12 repelling beads joined by 16 springs

Classical beads a to l move in a plane. Each of the springs ab, ai, bc, bh, cd, ci, cj, de, dl, ef, eh, ej, fg, fi, gh, jk has the energy r²/2, and each of the 66 pairs of beads adds −ln r, r being their distance. Springs can cross. Enclose the lowest energy E₀.

Bounds are rounded outwards (lower ones down, upper ones up), the best c down, and energies in other dimensions up. Unless stated otherwise, gaps come from the printed bounds.

For any w > 0, −ln r ≥ m(w) − wr²/2 with m = (1 + ln w)/2, and equality at w = 1/r². Giving each pair a weight w leaves Σ m(w) plus a quadratic form in the positions, with the matrix Ω = L − L(w), where L is the springs' graph Laplacian and L(w) that of the weights. So Ω ⪰ 0 proves E₀ ≥ Σ m(w).

Equal weights. The degrees are 2, 3, 4, 3, 4, 3, 2, 3, 3, 3, 1, 1, and det(λ − L) = λ(λ − 2)²(λ − 4)(λ − 6)(λ² − 4λ + 2)²(λ³ − 10λ² + 28λ − 20). Its lowest nonzero root, 0.5858, must cover the eigenvalue 12w of L(w), so w = 0.04881 (rounded down) and E₀ ≥ −66.66.

Paths. There are 16, 26, 19, 5 pairs at graph distances D = 1, 2, 3, 4. Try w = c/D². By Cauchy–Schwarz a pair's r² is at most D times the sum of r² along a shortest path, so it loads each spring there by c/D, shared equally among such paths. The loads, divided by c, are
cd cj de ej: 1 + 4/2 + 4/3 + (3/2)/4 = 4.7083
bc ci ef eh: 1 + 4/2 + 4/3 + 1/4 = 4.5833
dl jk: 1 + 2/2 + 5/3 + 3/4 = 4.4167
bh fi: 1 + 4/2 + (5/2)/3 = 3.8333
ab ai fg gh: 1 + 2/2 + (5/2)/3 + 1/4 = 3.0833
Loads up to 1 keep Ω ⪰ 0, so c ≈ 0.2124. The unrounded c gives m ≈ −0.2747, −0.9678, −1.3733, −1.6610 and E₀ ≥ −63.96. Testing Ω directly allows c = 0.2725, for −55.74.

Free weights. E is convex in the Gram matrix of the beads, so its minimum in 11 dimensions is easy to find, and its unrounded distances give the best w, here rounded down.
pairs | D | r | w | m | r in 2D
ab ai fg gh | 1 | 1.654 | 0.365 | −0.0039 | 1.35–1.80
bc ci ef eh | 1 | 2.112 | 0.224 | −0.2481 | 1.56–2.59
bh fi | 1 | 2.044 | 0.239 | −0.2156 | 1.82–2.30
cd cj de ej | 1 | 2.215 | 0.203 | −0.2973 | 1.72–2.62
dl jk | 1 | 2.148 | 0.216 | −0.2662 | 2.16
ac eg | 2 | 3.140 | 0.101 | −0.6463 | 3.29
af ah bg gi | 2 | 3.349 | 0.0891 | −0.7090 | 3.14–3.66
bd bj df dh di fj hj ij | 2 | 3.931 | 0.0647 | −0.8690 | 3.19–4.76
be cf ch ei | 2 | 2.840 | 0.123 | −0.5478 | 2.48–3.11
bi fh | 2 | 1.664 | 0.361 | −0.0094 | 1.09
ce | 2 | 1.764 | 0.321 | −0.0682 | 1.62
ck cl ek el | 2 | 4.272 | 0.0547 | −0.9529 | 3.79–4.75
dj | 2 | 2.724 | 0.134 | −0.5050 | 2.42
ad aj dg gj | 3 | 5.062 | 0.039 | −1.1221 | 4.76–5.77
ae cg | 3 | 4.145 | 0.0582 | −0.9219 | 4.24
ag | 3 | 4.147 | 0.0581 | −0.9228 | 4.40
bf hi | 3 | 2.636 | 0.143 | −0.4725 | 2.32
bk bl fk fl hk hl ik il | 3 | 5.911 | 0.0286 | −1.2772 | 5.09–6.89
dk jl | 3 | 4.463 | 0.0502 | −0.9959 | 4.12
ak al gk gl | 4 | 6.943 | 0.0207 | −1.4388 | 6.38–7.93
kl | 4 | 5.618 | 0.0316 | −1.2273 | 5.06
Ω has the diagonal 0.755, 1.269, 2.31, 1.857, 2.31, 1.269, 0.755, 1.269, 1.269, 1.857, 0.437, 0.437, and exact elimination finds only the positive pivots 0.755, 0.735, 1.65, 1.54, 1.88, 0.724, 0.01, 0.03, 0.01, 0.02, 0.0008. So E₀ ≥ −48.23. Weights of 14 digits (0.01 s) give −48.17, and with the best of 150 descents in 2D,
−48.17 ≤ E₀ ≤ −46.69.

Relative to the spring energy, which the virial theorem fixes at 33, the gap is 61% with equal weights, 52% with paths, 27% with the best c and 4.5% with free weights. The relaxed optimum spans 4 dimensions (numerically), with Σx² = 54.0, 19.5, 14.3, 2.77 along its principal axes. The trial has Σx² = 62.9, 31.0. Of the gap, from unrounded values, 5.7% is the quadratic form Ω, and the tangents lose 94.3%, led by the rows of bi (18.5%), bc (16.8%) and cd (11.9%). The best energies found in 1D (−35.95) and in 3D (−48.08) obey the same bound.